Critical couplings of the well e^(−r) + 2e^(−8r), from Birman–Schwinger traces

In the continuum in three dimensions, H = −∇² − g v(r) (ħ = 1, mass ½), with v(r) = e^(−r) + 2e^(−8r). Bound states with ℓ = 0 appear at couplings g₁ < g₂ < …. Bound the first two from the sums Tₙ = Σⱼ gⱼ⁻ⁿ, then repeat for v multiplied by e^(−r) and for v multiplied by r.

Bounds are rounded outwards (lower ones down, upper ones up). Percentages come from the printed numbers.

At zero energy the reduced radial function obeys f″ = −g v f. Starting from f(∞) = 1, it is regular when the Jost function D(g) = f(0) vanishes. In f = Σ(−g)ⁿfₙ, with f₀ = 1, each fₙ₊₁ is v fₙ integrated twice from infinity. With D = Σ(−g)ⁿdₙ:

v f₀ = e^(−r) + 2e^(−8r)
f₁ = e^(−r) + e^(−8r)/32
d₁ = 1 + 1/32 = 33/32 = 1.03125
v f₁ = e^(−2r) + 65e^(−9r)/32 + e^(−16r)/16
f₂ = e^(−2r)/4 + 65e^(−9r)/2592 + e^(−16r)/4096
d₂ = 1/4 + 65/2592 + 1/4096 = 91345/331776 ≈ 0.2753213
v f₂ = e^(−3r)/4 + 1361e^(−10r)/2592 + 16721e^(−17r)/331776 + e^(−24r)/2048
f₃ = e^(−3r)/36 + 1361e^(−10r)/259200 + 16721e^(−17r)/95883264 + e^(−24r)/1179648
d₃ = 1/36 + 1361/259200 + 16721/95883264 + 1/1179648 ≈ 0.03320379
d₄ ≈ 0.002272154, d₅ ≈ 0.0001000216, d₆ ≈ 3.067565×10⁻⁶

Decimals are shown rounded, and later steps use unrounded values. D is the determinant Π(1 − g/gⱼ) of a positive kernel, so T₁ = d₁, T₂ = d₁T₁ − 2d₂, and so on by Newton's identities:

T₂ = 1089/1024 − 91345/165888 = 85073/165888 ≈ 0.51283396
T₃ = 935803/1769472 − 1004795/3538944 + 848983307/8522956800 ≈ 0.34454629
T₄ ≈ 0.35531336 − 0.14119411 + 0.03424140 − 0.00908862 ≈ 0.23927203
T₅ ≈ 0.16707333, T₆ ≈ 0.11677743

Positivity means Tₙ^(−1/n) < g₁ < Tₙ₋₁/Tₙ. By Bonferroni's inequalities, the first zero of D cut off at order n is a lower bound for odd n and an upper one for even n. A validated node count gives 1.43035675 < g₁ < 1.43035676, and brackets give each printed bound's relative error, from the middle of that interval.

n | Tₙ^(−1/n) | Tₙ₋₁/Tₙ | zero at order n
1 | 0.96 (33%) | none | 0.96 (33%)
2 | 1.396 (2.4%) | 2.02 (41%) | none
3 | 1.4264 (0.28%) | 1.489 (4.1%) | 1.410 (1.4%)
4 | 1.42980 (0.039%) | 1.4400 (0.67%) | 1.4318 (0.10%)
5 | 1.430271 (0.0060%) | 1.4322 (0.13%) | 1.430296 (0.0042%)
6 | 1.430342 (0.0010%) | 1.43070 (0.024%) | 1.4303588 (0.00014%)

Four traces also define a 2×2 Ritz problem, (T₁ − gT₂)(T₃ − gT₄) = (T₂ − gT₃)², or g² − 17.53689g + 23.10941 = 0. Its roots G₁ ≈ 1.43522 and G₂ ≈ 16.102 give g₁ ≤ 1.4353, 2.0 times closer than T₃/T₄, and g₂ ≤ 16.11. Taking G₂⁻⁴ ≈ 0.0000149 out of T₄ raises that trace's bound from 1.429805 to g₁ ≥ 1.429827, which removes 4.0% of its error. Taking G₁⁻² ≈ 0.48547 out of T₂ gives g₂ ≥ 6.04, which is 17% below the node count's g₂ ≈ 7.2789.

For v multiplied by e^(−r):
v f₀ = e^(−2r) + 2e^(−9r)
f₁ = e^(−2r)/4 + 2e^(−9r)/81
d₁ = 1/4 + 2/81 = 89/324 ≈ 0.2746914
v f₁ = e^(−4r)/4 + 85e^(−11r)/162 + 4e^(−18r)/81
f₂ = e^(−4r)/64 + 85e^(−11r)/19602 + e^(−18r)/6561
d₂ = 1/64 + 85/19602 + 1/6561 = 1021945/50808384 ≈ 0.02011371
d₃ ≈ 0.0006670782, d₄ ≈ 0.00001254489
T₂ = 7921/104976 − 1021945/25404192 = 894937/25404192 ≈ 0.03522793
T₃ ≈ 0.009676807 − 0.005525062 + 0.002001235 ≈ 0.006152980
T₄ ≈ 0.001690170 − 0.0007085642 + 0.0001832406 − 0.00005017956 ≈ 0.001114667
Then g² − 63.50611g + 318.9507 = 0, so 5.4729 ≤ g₁ ≤ 5.499 and, from T₂, 21.5 ≤ g₂ ≤ 58.1.

For v multiplied by r:
v f₀ = r e^(−r) + 2r e^(−8r)
f₁ = (2 + r)e^(−r) + (1/128 + r/32)e^(−8r)
d₁ = 2 + 1/128 = 257/128 ≈ 2.007813
v f₁ = (2r + r²)e^(−2r) + (513r/128 + 65r²/32)e^(−9r) + (r/64 + r²/16)e^(−16r)
f₂ = (7/8 + r + r²/4)e^(−2r) + (1799/139968 + 5657r/93312 + 65r²/2592)e^(−9r) + (7/524288 + r/8192 + r²/4096)e^(−16r)
d₂ = 7/8 + 1799/139968 + 7/524288 ≈ 0.8878663
d₃ ≈ 0.1684884, d₄ ≈ 0.01770590
T₂ = 66049/16384 − 1018043341/573308928 ≈ 2.255578
T₃ ≈ 4.528779 − 1.782669 + 0.5054652 ≈ 3.251575
T₄ ≈ 6.528552 − 2.002652 + 0.3382931 − 0.07082358 ≈ 4.793370
Then g² − 9.578272g + 6.026843 = 0, so 0.67583 ≤ g₁ ≤ 0.6771 and, from T₂, 3.66 ≤ g₂ ≤ 8.91.

In these two cases node counts give g₁ ≈ 5.4756 and 0.67594, and g₂ ≈ 26.019 and 4.2877, so g₂/g₁ goes from 5.09 to 4.75 and 6.34. Bargmann's 1/T₁ now falls short of g₁ by 34% and 26%, and T₂^(−1/2) by 2.7% and 1.5%.